Bounds on the lowest ²Σ⁺ and ⁴Σ⁺ levels of LiHeH₂⁴⁺ (line, R = 1.25 bohr)

Three electrons move in the continuum around fixed nuclei: He, Li, H(1) and H(2) lie on a line in that order, with spacing R, where R = 1.25. In atomic units Ĥ = h₁ + h₂ + h₃ + 1/r₁₂ + 1/r₁₃ + 1/r₂₃, with h = −∇²/2 − 2/r_He − 3/r_Li − 1/r_H(1) − 1/r_H(2). Energies omit the nuclear repulsion, 1/1.25 + 3/1.25 + 6/1.25 + 2/2.5 + 3/2.5 + 2/3.75 ≈ 10.533. The point group is C∞v, of whose rotations about the z axis only multiples of 45° are used to sort the states. In each of the sectors ²Σ⁺ (totally symmetric) and ⁴Σ⁺, the levels are E₀ ≤ E₁ ≤ …, with each multiplet counted once. Enclose E₀.

Bounds are rounded outwards (lower ones and ρ down, upper ones up). Percentage gaps come from the printed numbers.

The simplest bound unites the centres. With the hydrogen-like g_A = −∇²/2 − 7/r_A, h = (2/7)g_He + (3/7)g_Li + (1/7)g_H(1) + (1/7)g_H(2), so dropping the repulsion and filling each g's shells gives at least −55.125 for doublets (1s² 2s) and −36.75 for quartets (1s 2s 2p). The states of h below −1.12 are counted by the eigenvalues above 1 of its Birman–Schwinger kernel. Expanding that in 2024 Sturmians, with a bound on the rest, shows that eigenvalue number 32 is at most 0.975, so there are only 31: 11×σ + 6×π + 3×δ + φ. Gaussian orbitals |i⟩ approximate those, and 6×σ + 3×π + δ more allow for correlation. Bounds on their residuals prove h ≥ Σ eᵢ|i⟩⟨i| − 1.12(1 − P), where P projects on all 45. These are the main ones used below, with their radius about the centre of charge, their mean inverse distance from each kind of centre (which shows where they sit) and their e:

orbital | √⟨r²⟩ | ⟨1/r_He⟩ | ⟨1/r_Li⟩ | ⟨1/r_H(1)⟩ | ⟨1/r_H(2)⟩ | e
1σ | 0.633 | 0.86 | 2.95 | 0.79 | 0.39 | −7.336
2σ | 1.46 | 2.03 | 1.00 | 0.54 | 0.31 | −4.819
3σ | 1.51 | 0.54 | 0.92 | 1.42 | 0.76 | −3.772
1π | 1.39 | 0.69 | 0.95 | 0.62 | 0.37 | −3.335
4σ | 2.0 | 0.55 | 0.72 | 0.60 | 0.62 | −2.646
5σ | 2.2 | 0.60 | 0.66 | 0.73 | 0.81 | −2.456
6σ | 2.8 | 0.70 | 0.55 | 0.37 | 0.35 | −2.066
1δ | 2.2 | 0.47 | 0.55 | 0.46 | 0.33 | −1.996
1φ | 3.3 | 0.33 | 0.36 | 0.33 | 0.27 | −1.303

Without repulsion a configuration has its bare energy, the sum of its e. Bazley's projection restores part of the repulsion: by Cauchy–Schwarz, 1/r₁₂ is at least the operator that is (Q r₁₂ Q)⁻¹ on a set Q of orbital pairs and 0 elsewhere. One use of it is to split Ĥ into pairs, as half the sum of hᵢ + hⱼ + 2/rᵢⱼ. Each term is then above −10.642 (³Σ⁺) as a triplet and −11.758 (¹Σ⁺) as a singlet. That gives (3/4)(−10.642 − 11.758) ≥ −16.800 for doublets, which have on average 3/2 pairs of each kind, and (3/2)(−10.642) ≥ −15.963 for quartets, whose three pairs are all triplets. With the three projected repulsions kept together, a state with an electron outside P is only known to lie above the other two electrons' bound plus that electron's −1.12. That is a ceiling on the bounds, at −13.111 − 1.12 = −14.231 for doublets and −11.381 − 1.12 = −12.501 for quartets. With all pairs in Q, the sectors with the lowest bounds are:

sector | lowest configuration | bare | configurations | E₀ ≥
²Σ⁺ | (1σ)² 2σ | −7.336 − 7.336 − 4.819 = −19.491 | 3698 | −16.328
²Π | (1σ)² 1π | −7.336 − 7.336 − 3.335 = −18.007 | 5118 | −14.963
²Δ | (1σ)² 1δ | −7.336 − 7.336 − 1.996 = −16.668 | 3740 | ceiling
²Φ | (1σ)² 1φ | −7.336 − 7.336 − 1.303 = −15.975 | 2462 | ceiling
⁴Σ⁺ | 1σ 2σ 3σ | −7.336 − 4.819 − 3.772 = −15.927 | 1574 | −14.070
⁴Π | 1σ 2σ 1π | −7.336 − 4.819 − 3.335 = −15.490 | 2429 | −13.366
⁴Δ | 1σ 2σ 1δ | −7.336 − 4.819 − 1.996 = −14.151 | 1737 | ceiling
⁴Σ⁻ | 1σ (1π)² | −7.336 − 3.335 − 3.335 = −14.006 | 1132 | ceiling
⁴Φ | 1σ 2σ 1φ | −7.336 − 4.819 − 1.303 = −13.458 | 1141 | ceiling

The next bare energies in ²Σ⁺ are (1σ)² 3σ at −18.444, (1σ)² 4σ at −17.318 and (1σ)² 5σ at −17.128. The next bare energies in ⁴Σ⁺ are 1σ 2σ 4σ at −14.801, 1σ 2σ 5σ at −14.611 and 1σ 2σ 6σ at −14.221. With Q limited to pairs of the lowest orbitals (45 s in all), the ceiling and the first two levels' bounds are:

orbitals | ²Σ⁺ ceiling | E₀ ≥ | E₁ ≥ | ⁴Σ⁺ ceiling | E₀ ≥ | E₁ ≥
2 | −14.428 | −17.081 | −16.635 | −12.569 | −15.222 | −14.096
3 | −14.394 | −16.596 | −15.921 | −12.558 | −14.188 | −14.085
5 | −14.387 | −16.589 | −15.914 | −12.558 | −14.188 | −14.085
7 | −14.368 | −16.554 | −15.777 | −12.548 | −14.159 | −13.495
12 | −14.360 | −16.526 | −15.764 | −12.537 | −14.143 | −13.169
18 | −14.350 | −16.511 | −15.748 | −12.535 | −14.136 | −13.129
31 | −14.343 | −16.493 | −15.736 | −12.529 | −14.124 | −13.116
38 | −14.313 | −16.443 | −15.691 | −12.515 | −14.098 | −13.086
45 | −14.231 | −16.328 | −15.593 | −12.501 | −14.070 | −13.059

For a normalized ψ of K symmetrized correlated Gaussians, λ = ⟨Ĥ⟩ is an upper bound and r = (Ĥ − λ)ψ is the residual. If λ < ρ ≤ E₁, then (Ĥ − E₀)(Ĥ − ρ) ≥ 0, which gives Temple's E₀ ≥ λ − ‖r‖²/(ρ − λ). Even with half its kinetic energy, h is certified to stay above −13.2. So with T the electrons' kinetic energy and any s > 0, Ĥ + c ≥ (T + s)/2 for c = 39.6 + s/2. Dividing the product by Ĥ + c discounts the residual's short wavelengths, and gives the weighted bound E₀ ≥ λ − μ(ρ + c)/(ρ − λ) for a certified μ ≥ 2⟨r|(T + s)⁻¹|r⟩. Both norms are rounded up far enough to cover the rounding of λ.

²Σ⁺ has ρ = −15.593, s = 10 and c = 44.6:

K | λ | ‖r‖² | μ | Temple's bound | weighted bound | seconds
4 | −15.908 | 31.6 | 0.283 | −116.3 | −41.969 | 0.3
8 | −16.027 | 25.3 | 0.172 | −74.4 | −27.523 | 0.8
16 | −16.114 | 17.3 | 0.0863 | −49.4 | −20.919 | 1.9
32 | −16.155 | 13.6 | 0.0375 | −40.4 | −18.091 | 4.8
64 | −16.170 | 7.47 | 0.0119 | −29.2 | −16.769 | 15
128 | −16.175 | 4.16 | 0.00340 | −23.33 | −16.345 | 55
256 | −16.1768 | 2.26 | 0.000736 | −20.05 | −16.2134 | 200

In the last row ρ − λ = 0.5838, so the weighted bound subtracts 0.000736·29.007/0.5838 ≤ 0.0366.

⁴Σ⁺ has ρ = −13.059, s = 10 and c = 44.6:

K | λ | ‖r‖² | μ | Temple's bound | weighted bound | seconds
4 | −13.794 | 23.9 | 0.249 | −46.4 | −24.480 | 0.3
8 | −13.909 | 22.2 | 0.171 | −40.1 | −20.255 | 0.6
16 | −13.993 | 13.5 | 0.0758 | −28.5 | −16.553 | 1.5
32 | −14.028 | 8.73 | 0.0266 | −23.04 | −14.894 | 4.2
64 | −14.040 | 5.87 | 0.00914 | −20.03 | −14.334 | 14
128 | −14.0441 | 2.86 | 0.00232 | −16.95 | −14.1184 | 50
256 | −14.0450 | 1.60 | 0.000494 | −15.67 | −14.0609 | 200

In the last row ρ − λ = 0.9860, so the weighted bound subtracts 0.000494·31.541/0.9860 ≤ 0.0159.

Here are the lower bounds together. In brackets is each one's gap to the best upper bound, relative to the ionization energy (the ion's ground energy, from a separate trial function, less this level's upper bound: −12.991 + 16.176 = 3.185 for ²Σ⁺) and the mean electron repulsion (1.771 for ⁴Σ⁺).

method | ²Σ⁺ | ⁴Σ⁺
united centres | −55.125 (1223%) | −36.75 (1282%)
bare | −19.491 (104%) | −15.927 (106%)
pairs | −16.800 (20%) | −15.963 (108%)
Bazley, 45 orbitals | −16.328 (4.7%) | −14.070 (1.4%)
Temple | −20.05 (122%) | −15.67 (92%)
weighted | −16.2134 (1.1%) | −14.0609 (0.90%)
E₀ ∈ | [−16.2134, −16.1768] | [−14.0609, −14.0450]

⁴Σ⁺ − ²Σ⁺ is in [2.1159, 2.1684], and the first row whose bound on ⁴Σ⁺ proves that order is "bare". Adding at least 10.533 for the centres puts ²Σ⁺ above −5.681, at least 3.541 above separated ground-state Li⁺ + He⁺ + H⁺ + H⁺ (at most −(3 − 5/16)² − 2 ≤ −9.222, by a screened 1s² trial function). Adding at least 10.533 for the centres puts ⁴Σ⁺ above −3.528, at least 3.472 above separated ground-state Li²⁺ + He⁺ + H + H⁺ (−9/2 − 2 − 1/2 = −7). The lowest doublet is ²Σ⁺, as the same methods give ²Π ≥ −14.963 and at least −14.231 in every other sector. The lowest quartet is ⁴Σ⁺, as the same methods give ⁴Π ≥ −13.366 and at least −12.501 in every other sector. The last trial functions have these means, which are not bounds (Σ runs over the electrons or their pairs, and equivalent centres are averaged):

state | kinetic energy | r₁₂ | Σ1/rᵢⱼ | Σ1/r_He | Σ1/r_Li | Σ1/r_H(1) | Σ1/r_H(2)
²Σ⁺ | 9.723 | 1.33 | 3.039 | 3.642 | 6.120 | 2.169 | 1.124
⁴Σ⁺ | 8.947 | 2.07 | 1.771 | 3.347 | 4.615 | 2.609 | 1.613